Magnetization steps of spins 1/2 on a 12-site fragment of the face-centred cubic lattice

All 12 sites have spin s = 1/2. H = Σ J Sᵢ·Sⱼ over 23 bonds:
J = 1 on 1–3, 1–6, 2–5, 2–7, 3–6, 3–8, 3–10, 4–6, 4–7, 4–10, 4–11, 4–12, 5–7, 5–9, 5–11, 6–10, 6–12, 7–11, 7–12, 8–10, 9–11, 10–12, 11–12
Bound the lowest energy E(S) of each total spin. With M the total Sᶻ, which M are provably the ground state's in H − hM?

Bounds on E(S) are rounded outwards (lower ones down, upper ones up), and the largest ε is rounded up. Gaps, steps and percentages come from the printed numbers.

The polarized state has E(6) = 23×0.25 = 5.75. A magnon Σ uᵢS⁻ᵢ lowers this by ε if εuᵢ = Σⱼ J sⱼ(uᵢ − uⱼ). Here Σⱼ J sⱼ is 1 on {1,2,8,9}, 2 on {3,5} and 2.5 on {4,6,7,10,11,12}, which leads to ε(ε − 2)(ε − 3)(ε² − 3ε + 3/4)(ε² − 4ε + 11/4)²(ε³ − 7ε² + (59/4)ε − 9) = 0. The largest ε is the top root of ε³ − 7ε² + (59/4)ε − 9, just under 3.5888. Magnons are bosons whose hard cores and SᶻSᶻ repulsion (J > 0) only raise the energy, so E(6 − k) ≥ 5.75 − 3.5888k, and ε is the saturation field.

For S = 3, split H − 2M into solvable pieces, whose minima add up to a lower bound. S(A) sums the spins on the sites A, and a ⊗ b → c gives the sizes of two spins and of their sum. M′ is a piece's own M:
  −S₄·S₁₂ is least at 1/2 ⊗ 1/2 → 1: −0.25
  0.5 S(1,3,6)² − M′ is least at spin 1/2: 0.5×0.75 − 1×(1/2) = −0.125; likewise S(2,5,7)², S(3,8,10)² and S(5,9,11)²
  0.5 S(4,6,10,12)² − M′ is least at spin 0: 0.5×0 − 1×0 = 0; likewise S(4,7,11,12)²
Bonds in several pieces get their full J: 2×1 − 1 = 1 on 4–12 (and bonds equivalent by symmetry). The pieces' fields total 1 on 1, 2, 8, 9; 2×1 = 2 on 3…7, 10, 11, 12. The field missing on single spins costs at most 4×1×(1/2) = 2. Subtract the squares' s(s+1) terms, 7.5. The sum is −0.25 − 4×0.125 − 2 − 7.5 = −10.25, so at M = S, E(S) ≥ −10.25 + 2S.

A moment bound minimizes ⟨H⟩ requiring only ⟨O†O⟩ ≥ 0 for spin polynomials O of a given degree (at degree 3, scalars and vectors on connected sites), and that S² acts as S(S+1) in the moments used. From degree 2 it also uses two facts about a sector's lowest state: ⟨[H, Sᵢ·Sⱼ×Sₖ]⟩ = 0, and ⟨[O, [H, O]]⟩ ≥ 0 for O = Σ c Sᵢ·Sⱼ. At S = 3 the sizes are 16 (<0.1 s), 213 (0.2 s) and 606 (0.6 s) moments. Certified bounds on E(S), with the pieces retuned for each S:
S | multiplets | magnons ≥ | pieces ≥ | degree 1 ≥ | degree 2 ≥ | degree 3 ≥ | trial ≤
5 | 11 | 2.161 | 2.013 | −3.572 | 2.161 | 2.161 | 2.162
4 | 54 | −1.428 | −1.250 | −5.748 | −0.708 | −0.636 | −0.632
3 | 154 | −5.017 | −4.250 | −7.244 | −2.957 | −2.864 | −2.843
2 | 275 | −8.606 | −6.000 | −8.071 | −4.495 | −4.399 | −4.372
1 | 297 | −12.194 | −6.000 | −8.251 | −5.076 | −4.866 | −4.813
0 | 132 | −15.783 | −6.000 | −8.166 | −5.164 | −5.084 | −5.081

Relative to the spectrum's width, about 5.75 + 5.081 = 10.831, the worst gaps to the trial energies are 98.8% for magnons (at S = 0), 15% for pieces (at S = 2), 53% for degree 1 (at S = 5), 2.4% for degree 2 (at S = 1) and 0.49% for degree 3 (at S = 1).

M = S is lowest wherever its trial energy − hS is below the lower bound − hS′ of every other spin S′. That proves these steps below saturation:
  M = 0 between h = 0 and −4.866 + 5.081 = 0.215
  M = 1 between h = −4.813 + 5.084 = 0.271 and −4.399 + 4.813 = 0.414
  M = 2 between h = −4.372 + 4.866 = 0.494 and −2.864 + 4.372 = 1.508
  M = 3 between h = −2.843 + 4.399 = 1.556 and −0.636 + 2.843 = 2.207
  M = 4 between h = −0.632 + 2.864 = 2.232 and 2.161 + 0.632 = 2.793
  M = 5 between h = 2.162 + 0.636 = 2.798 and 5.75 − 2.162 = 3.588
The widest of these, at 1/3 of the full M, spans 28% of the saturation field.